Hexadecapole sum rules for the m = 2 state of planar hydrogen, and the bounds that they give

In atomic units and the continuum, H = −½∇² − 1/r in the plane, and ψ is its nodeless state with m = 2, of energy E = −2/25. The operator W = (x + iy)⁴ raises its angular momentum by 4. Let w be the weights of the normalized Wψ on the levels of H, continuum included, and ω their energies above E, in units of 2|E|. From the sums t_k = Σw/ωᵏ, bound J = Σwω/(ω² + ν²), this channel's part of the response at the imaginary frequency iν with ν = 1/3; and this channel's mean excitation energy I, defined by t₋₁ ln I = Σwω ln ω. Bounds are rounded outwards. Widths are taken from the printed bounds; other table entries, intermediate steps and diagnostics use unrounded values.

With s = 2r/5, the reduced radial function of Wψ is g = s^(13/2) e⁻ˢ, with the moments ⟨s⁻²⟩ = 1/39, ⟨s⁻¹⟩ = 2/13, ⟨s⟩ = 7, ⟨s²⟩ = 105/2 and ⟨s³⟩ = 420. In its channel, K = (H − E)/(2|E|) acts as K sʲg = [(j + 4)sʲ⁻¹ − ½j(j + 12)sʲ⁻²]g. Its lowest levels are ω₁ = ½(1 − (5/13)²) = 72/169 and ω₂ = ½(1 − (1/3)²) = 4/9, and the continuum starts at ½. Since Kg = 4g/s, t₋₁ = 8/13 and t₋₂ = 16/39.

Inverse powers stay polynomial (Dalgarno–Lewis). Matching from the top power down gives K⁻¹g = (13/40 + s/5)g, K⁻²g = (247/960 + 19s/120 + s²/30)g and K⁻³g = (1313/4608 + 101s/576 + 223s²/5040 + s³/210)g. So t₁ = 13/40 + 7/5 = 69/40, t₂ = ‖K⁻¹g‖²/‖g‖² = 169/1600 + 91/100 + 21/10 = 997/320, and likewise t₃ = 8963/1536, t₄ = 2074189/184320 and t₅ = 98327623/4423680. All sums to t₁₈ take 28 ms in exact arithmetic. They are moments in u = 1/ω, which lies between 0 and 169/72. Gauss's rule with k free nodes matches 2k moments, and Radau's, with one more node fixed, matches 2k + 1. If a function's next derivative keeps one sign, so does the error of either.

J is the integral of v/(1 + v/9) over v = u², with weights wω whose moments are t₋₁, t₁, t₃, …; these rules are its Padé approximants. The mean is t₁/t₋₁ = 897/320, and the function is concave, so J ≤ (69/40)/(1 + 299/960) = 1656/1259 ≈ 1.316. The odd derivatives are positive, so a node at v = 0 gives a lower bound, with no use of the gap. The other node is t₃/t₁ = 44815/13248, so J ≥ (69/40)/(1 + 44815/119232) = 1028376/820235 ≈ 1.25.
k | last sum used | Radau | Gauss | width/J
1 | t₃ | 1.253 | 1.316 | 5.0%
2 | t₇ | 1.26576 | 1.26661 | 0.067%
3 | t₁₁ | 1.265910 | 1.265923 | 0.0010%
4 | t₁₅ | 1.26591281 | 1.26591298 | 1.3×10⁻⁵%
The closed-form spectrum gives J = 1.26591 to six digits (uncertified).

For I, −ln u has positive even derivatives, so Gauss's rule for the weights wω is too low. Those of −u ln u are negative, so the rule for wω² is too high. One node each gives t₋₁/t₀ = 8/13 ≤ I ≤ t₋₂/t₋₁ = 2/3. Two nodes are the roots of 91/40 − 25u/8 + u² and of 39/20 − 117u/40 + u². They put 0.2605 at 1.155 and 0.3548 at 1.970 in the first case, and 0.1874 at 1.028 and 0.2228 at 1.897 in the second.
k | last sum used | lower | upper | width/I
1 | t₀ | 0.615 | 0.667 | 8.2%
2 | t₂ | 0.6363 | 0.6386 | 0.36%
3 | t₄ | 0.63769 | 0.63794 | 0.039%
4 | t₆ | 0.637848 | 0.637889 | 0.0064%
5 | t₈ | 0.6378730 | 0.6378814 | 0.0013%
6 | t₁₀ | 0.6378780 | 0.6378802 | 0.00034%
The closed-form spectrum gives I = 0.637880 to six digits (uncertified).